Keeping one direction of a positive remainder for a hindered plane rotor

(a) A plane rotor has H = −d²/dθ² + V with V = (1/2) cos θ + (1/4) cos 3θ, on 2π-periodic functions and in units of its rotational constant. E₀ is its lowest energy among states odd in θ. Compare V with a solvable potential, then improve that bound by the Cauchy–Schwarz inequality.
(b) As in (a), with V = (1/2) cos θ + (1/2) cos 3θ.
(c) As in (a), with V = (1/2) cos θ + 2 cos 3θ.

Bounds are rounded outwards (lower ones down, upper ones up). Percentages come from the rounded numbers as printed.

(a) Writing ψ = f(θ) sin θ turns H into −∇² + V on f, where ∇²f = f″ + 2f′ cot θ, with weight sin²θ, and V gains the constant 1. With c = cos θ ∈ [−1, 1] and the constant 1 included, V = c³ − c/4 + 1.

Without V, H₀ has the levels n(n + 2), with φ = 1 at energy e₀ = 0 and a gap Δ = 3 above it. The remainder P = V − 1/4 is nonnegative,
  V − 1/4 = c³ − c/4 + 3/4 = (c + 1)[(c − 1/2)² + 1/2] ≥ 0
and dropping it gives E₀ ≥ 1/4.

Keep instead P ≥ |Pφ⟩⟨Pφ|/⟨P⟩ and H₀ ≥ e₀ + Δ(1 − |φ⟩⟨φ|). Their sum exceeds e₀ by at least the lower eigenvalue δ of a 2 × 2 matrix on the span of φ and Pφ, with trace Δ + ⟨P²⟩/⟨P⟩ and determinant Δ⟨P⟩. Averaging over the normalized measure, ⟨cⁿ⁺²⟩/⟨cⁿ⟩ = (n + 1)/(n + 4) and odd moments vanish, so ⟨c²⟩ = 1/4, ⟨c⁴⟩ = 1/8 and ⟨c⁶⟩ = 5/64. Then
  ⟨P⟩ = ⟨c³ − c/4 + 3/4⟩ = 3/4
  ⟨P²⟩ = ⟨c⁶ − c⁴/2 + 3c³/2 + c²/16 − 3c/8 + 9/16⟩ = 5/64 − 1/16 + 1/64 + 9/16 = 19/32
  trace = 3 + (19/32)/(3/4) = 91/24 and determinant = 9/4
so E₀ ≥ 1/4 + δ = 1/4 + 91/48 − √((91/48)² − 9/4) > 0.9864. From above, φ itself gives E₀ ≤ 1/4 + 3/4 = 1.

Take f = 1 − c/12, so that f′ = (1/12) sin θ. With the same moments,
  norm = ⟨c²/144 − c/6 + 1⟩ = 1/576 + 1 = 577/576
  kinetic = ⟨−c²/144 + 1/144⟩ = −1/576 + 1/144 = 1/192
  potential = ⟨c⁵/144 − c⁴/6 + 575c³/576 + 7c²/144 − 5c/12 + 1⟩ = −1/48 + 7/576 + 1 = 571/576
and E₀ ≤ (1/192 + 571/576)/(577/576) = 574/577 < 0.9949.

So 0.9864 ≤ E₀ ≤ 0.9949, a gap of 0.49% of the height above the bottom of the well (1.74). Numerically (uncertified) E₀ ≈ 0.99374. On the same scale the lower bounds 0.2500 and 0.9864 miss it by 43% and 0.42%, and the upper bounds 1.0000 and 0.9949 by 0.36% and 0.067%. The projection recovers 99.0% of what dropping P lost.

(b) With c = cos θ ∈ [−1, 1] and the constant 1 included, V = 2c³ − c + 1.

Without V, H₀ has the levels n(n + 2), with φ = 1 at energy e₀ = 0 and a gap Δ = 3 above it. The remainder P = V is nonnegative,
  V = 2c³ − c + 1 = (c + 1)[(c − 1)² + c²] ≥ 0
and dropping it gives E₀ ≥ 0.

Averaging over the normalized measure, ⟨cⁿ⁺²⟩/⟨cⁿ⟩ = (n + 1)/(n + 4) and odd moments vanish, so ⟨c²⟩ = 1/4, ⟨c⁴⟩ = 1/8 and ⟨c⁶⟩ = 5/64. Then
  ⟨P⟩ = ⟨2c³ − c + 1⟩ = 1
  ⟨P²⟩ = ⟨4c⁶ − 4c⁴ + 4c³ + c² − 2c + 1⟩ = 5/16 − 1/2 + 1/4 + 1 = 17/16
  trace = 3 + (17/16) = 65/16 and determinant = 3
so E₀ ≥ δ = 65/32 − √((65/32)² − 3) = 65/32 − √1153/32 > 0.9701. From above, φ itself gives E₀ ≤ 1.

So 0.9701 ≤ E₀ ≤ 1.0000, a gap of 1.5% of the height above the bottom of the well (2.00). Numerically (uncertified) E₀ ≈ 0.99583. On the same scale the lower bounds 0.0000 and 0.9701 miss it by 50% and 1.3%, and the upper by 0.21%. The projection recovers 97% of what dropping P lost.

(c) With c = cos θ ∈ [−1, 1] and the constant 1 included, V = 8c³ − 11c/2 + 1.

Without V, H₀ has the levels n(n + 2), with φ = 1 at energy e₀ = 0 and a gap Δ = 3 above it. The remainder P = V + 3/2 is nonnegative,
  V + 3/2 = 8c³ − 11c/2 + 5/2 = (c + 1)[8(c − 1/2)² + 1/2] ≥ 0
and dropping it gives E₀ ≥ −3/2.

Averaging over the normalized measure, ⟨cⁿ⁺²⟩/⟨cⁿ⟩ = (n + 1)/(n + 4) and odd moments vanish, so ⟨c²⟩ = 1/4, ⟨c⁴⟩ = 1/8 and ⟨c⁶⟩ = 5/64. Then
  ⟨P⟩ = ⟨8c³ − 11c/2 + 5/2⟩ = 5/2
  ⟨P²⟩ = ⟨64c⁶ − 88c⁴ + 40c³ + 121c²/4 − 55c/2 + 25/4⟩ = 5 − 11 + 121/16 + 25/4 = 125/16
  trace = 3 + (125/16)/(5/2) = 49/8 and determinant = 15/2
so E₀ ≥ −3/2 + δ = −3/2 + 49/16 − √((49/16)² − 15/2) = 25/16 − √481/16 > 0.19. From above, φ itself gives E₀ ≤ −3/2 + 5/2 = 1.

Take f = 1 + c/2, so that f′ = −(1/2) sin θ. With the same moments,
  norm = ⟨c²/4 + c + 1⟩ = 1/16 + 1 = 17/16
  kinetic = ⟨−c²/4 + 1/4⟩ = −1/16 + 1/4 = 3/16
  potential = ⟨2c⁵ + 8c⁴ + 53c³/8 − 21c²/4 − 9c/2 + 1⟩ = 1 − 21/16 + 1 = 11/16
and E₀ ≤ (3/16 + 11/16)/(17/16) = 14/17 < 0.83.

So 0.19 ≤ E₀ ≤ 0.83, a gap of 20% of the height above the bottom of the well (3.26). Numerically (uncertified) E₀ ≈ 0.759. On the same scale the lower bounds −1.50 and 0.19 miss it by 69% and 17%, and the upper bounds 1.00 and 0.83 by 7.4% and 2.2%. The projection recovers 75% of what dropping P lost.